Bounds from closed walks for the mass-imbalanced Hubbard model on a chain with hexagons and four sites per cell at n = 1

Spin-½ electrons move on an infinite one-dimensional lattice with sites A, B, C and D in each cell. Each cell's bonds, with the far end's cell offset in brackets, are of three types:
  α: A–D, B–C, with t↑ = 1, t↓ = 0.4
  β: B–C(1), D–A(1), with t↑ = 1, t↓ = 0.4
  γ: C–D, A–B(1), with t↑ = 0.5, t↓ = 0.2
Each site has three bonds.

  H = Σ_bonds [−t↑ T↑_ij − t↓ T↓_ij] + Σ_sites U d_i,

with T↑_ij = c†_i↑ c_j↑ + h.c., T↓_ij = c†_i↓ c_j↓ + h.c., n_i = n_i↑ + n_i↓ and d_i = n_i↑ n_i↓. Here U = 2. There is n = 1 electron per site, with any magnetization, and e is the ground-state energy per site. What do closed walks prove about e and ⟨d⟩?

Bounds are rounded outwards (lower ones down, upper ones up). Gaps come from the printed bounds, as does the percentage after “at least”, which is rounded down.

The Langer–Mattis bound. The lattice is bipartite, with A and C on one side and B and D on the other, so averaging over particle–hole conjugation makes every ⟨n_iσ⟩ = ½. Then b_iσ = (2n_i,−σ − 1)c_iσ has {b, b†} = 1 and ⟨{c, b†}⟩ = 0, so c and b obey Pauli's principle as two orbitals would. Since d = (c†b + b†c)/4 + n_σ/2, H is quadratic in them apart from U/4 per site, and a level ε of the spin-up hopping matrix gives the block [[ε, 5/14], [5/14, 0]] for spin up and 0.4 times that for spin down, with U shared in the ratio of the hoppings. Filling the negative levels gives
  e ≥ 0.5 − avg √(0.49ε² + 0.25),
where avg is the mean over that matrix's spectrum. The Fermi sea of the mean hopping in a staggered magnetic field ±Δ has ⟨d_i⟩ = ¼ − m_i², m_i being its staggered shift of ⟨n_i↑⟩. With |U|m² ≥ 2Δm − Δ²/|U|,
  e ≤ 0.5 + Δ²/2 − avg √(0.49ε² + Δ²).

At wave number k the levels solve ε⁴ − (4.5 + 4 cos k)ε² + 6.0625 + 7.5 cos k + cos 2k − 0.5 cos 3k = 0. Let w count the walks of j steps to each site, weighted by the product of their t. Then Σw², averaged over the start, is M_2j = avg ε^2j.
  From A (and likewise B, C and D), by j:
    1: 1 on D(−1), D; 0.5 on B(1). Σw² = 2.25.
    2: 2.25 on A; 1 on A(−1), A(1); 0.5 on C(−1), C, C(1), C(2). Σw² = 8.0625.
    3: 3.5 on D(−1), D; 2.125 on B(1); 1.5 on B; 1.25 on D(1); 1 on D(−2), B(−1), B(2); 0.5 on B(−2); 0.25 on D(2). Σw² = 36.140625.
    4: 8.0625 on A; 5.25 on A(−1), A(1); 4.25 on C, C(1); 3.25 on C(−1), C(2); 1.5 on A(−2), A(2); 1 on C(−2), C(3); 0.25 on A(−3), A(3). Σw² = 47105/256.
Carried on to j = 6, this gives M_2 = 2.25, M_4 = 8.0625, M_6 = 36.140625, M_8 = 47105/256, M_10 ≈ 1003.1 and M_12 ≈ 5671.7. Numbers marked ≈ are rounded from exact fractions, which the later steps use.

In x = ε², the square root has negative even derivatives and positive odd ones. So Gauss's quadrature overestimates its mean, and Radau's, with an extra node at x = 0, underestimates it.
  One Gauss node, at M_2: e ≥ 0.5 − √(0.49 × 2.25 + 0.25) ≥ −0.6630.
  One Radau node, at M_4/M_2 = 43/12 with weight M_2²/M_4 = 27/43, and Δ = 0.6: 0.5 + 0.18 − (16/43) × 0.6 − (27/43)√(0.49 × 43/12 + 0.36) gives e ≤ −0.4566.
More nodes are zeros of the orthogonal polynomials P_(j+1) = εP_j − a_j P_(j−1), with a_j = 2.25, 4/3, 29/12, 44/29, 3001/2552, ≈1.4983. An equation with ≈ has rounded coefficients, and the nodes solve the exact one. Each sum is of weight × square root, and its bound is certified from unrounded values.
  Gauss, to M_6: 16x² − 96x + 87 = 0 at 1.11254 and 4.88746; 0.69868 × 0.89171 + 0.30132 × 1.62630 ≈ 1.11306, so e ≥ −0.6131.
  Radau, to M_8, Δ = 0.56: 1392x² − 10464x + 15137 = 0 at 1.95503 and 5.56221; 0.18603 × 0.56000 + 0.63137 × 1.12764 + 0.18260 × 1.74330 ≈ 1.13446, so e ≤ −0.4776.
  Gauss, to M_10: 4224x³ − 36720x² + 75736x − 27009 = 0 at 0.44953, 2.45891 and 5.78474; 0.34872 × 0.68576 + 0.50341 × 1.20618 + 0.14787 × 1.75628 ≈ 1.10604, so e ≥ −0.6061.
  Radau, to M_12, Δ = 0.54: x³ − 10.191x² + 29.193x − 22.687 ≈ 0 at 1.27018, 3.03375 and 5.88756; 0.13360 × 0.54000 + 0.42547 × 0.95603 + 0.31061 × 1.33347 + 0.13032 × 1.78228 ≈ 1.12536, so e ≤ −0.4795.
Walks of 16 steps give −0.6052 ≤ e ≤ −0.4800, and of 24 or 32 steps give −0.6050 ≤ e ≤ −0.4801, in <0.1 s. By Radau's rule the lower formula is at most −0.6049.

Anderson's bound instead spreads one cell of H − μN over equivalent terms of an operator h on the sites B0 A1 B1 C1 D1 A2, numbered from 1, and takes its lowest level over all particle numbers. Sites are named by position, so B1 is site B of cell 1. The best weights, at μ = 1, round to
  h = −0.8(T↓_25 + T↓_34)/2 − 0.8(T↓_14 + T↓_56)/2 − 0.4 T↓_45 − 2(T↑_25 + T↑_34)/2 − 2(T↑_14 + T↑_56)/2 − T↑_45 + 0.25(d_1 + d_6)/2 + 0.22(d_2 + d_3)/2 + 7.53(d_4 + d_5)/2 − 0.12(n_1 + n_6)/2 − 0.11(n_2 + n_3)/2 − 3.77(n_4 + n_5)/2.
With 0, 1, 2, … electrons the lowest levels are about 0.00, −3.47, −5.42, −6.16, −6.56, −6.593, −6.623, −6.591, −6.56, −6.16, −5.41, −3.47, 0.00. The proved minimum gives e ≥ [−6.6229 + 1 × 4]/4 ≥ −0.6558.
Below, U varies, and the best bounds' gap is relative to |upper bound|.
U | Langer–Mattis | cluster | upper bound | gap
0.5 | −0.8438 | −0.9320 | −0.8297 | 1.7%
1 | −0.7499 | −0.8275 | −0.7051 | 6.4%
2 | −0.6050 | −0.6558 | −0.4801 | 26%
4 | −0.4223 | −0.4234 | −0.2649 | 59%
8 | −0.2515 | −0.2211 | −0.1362 | 62%
The cluster is better at U = 8. At large U the two formulas tend to −2.205/|U| and −1.1025/|U|.

At U = 2, a matrix-product state of bond dimension 100 improves the upper bound to −0.5444, so at least 51% of the gap between the two 32-step bounds lies on the upper side. Thus −0.6050 ≤ e ≤ −0.5444. The lower bound comes from walks of 32 steps, by a separate certificate that is not shown. Since e is concave in U with slope ⟨d⟩, the chord to U = 4 gives ⟨d⟩ ≥ (−0.4223 + 0.5444)/2 ≥ 0.061, and that to U = 0.5 gives ⟨d⟩ ≤ (−0.5444 + 0.8438)/1.5 ≤ 0.200. Uncertified, the lower formula's slope is 0.122, and the best trial state has 0.153.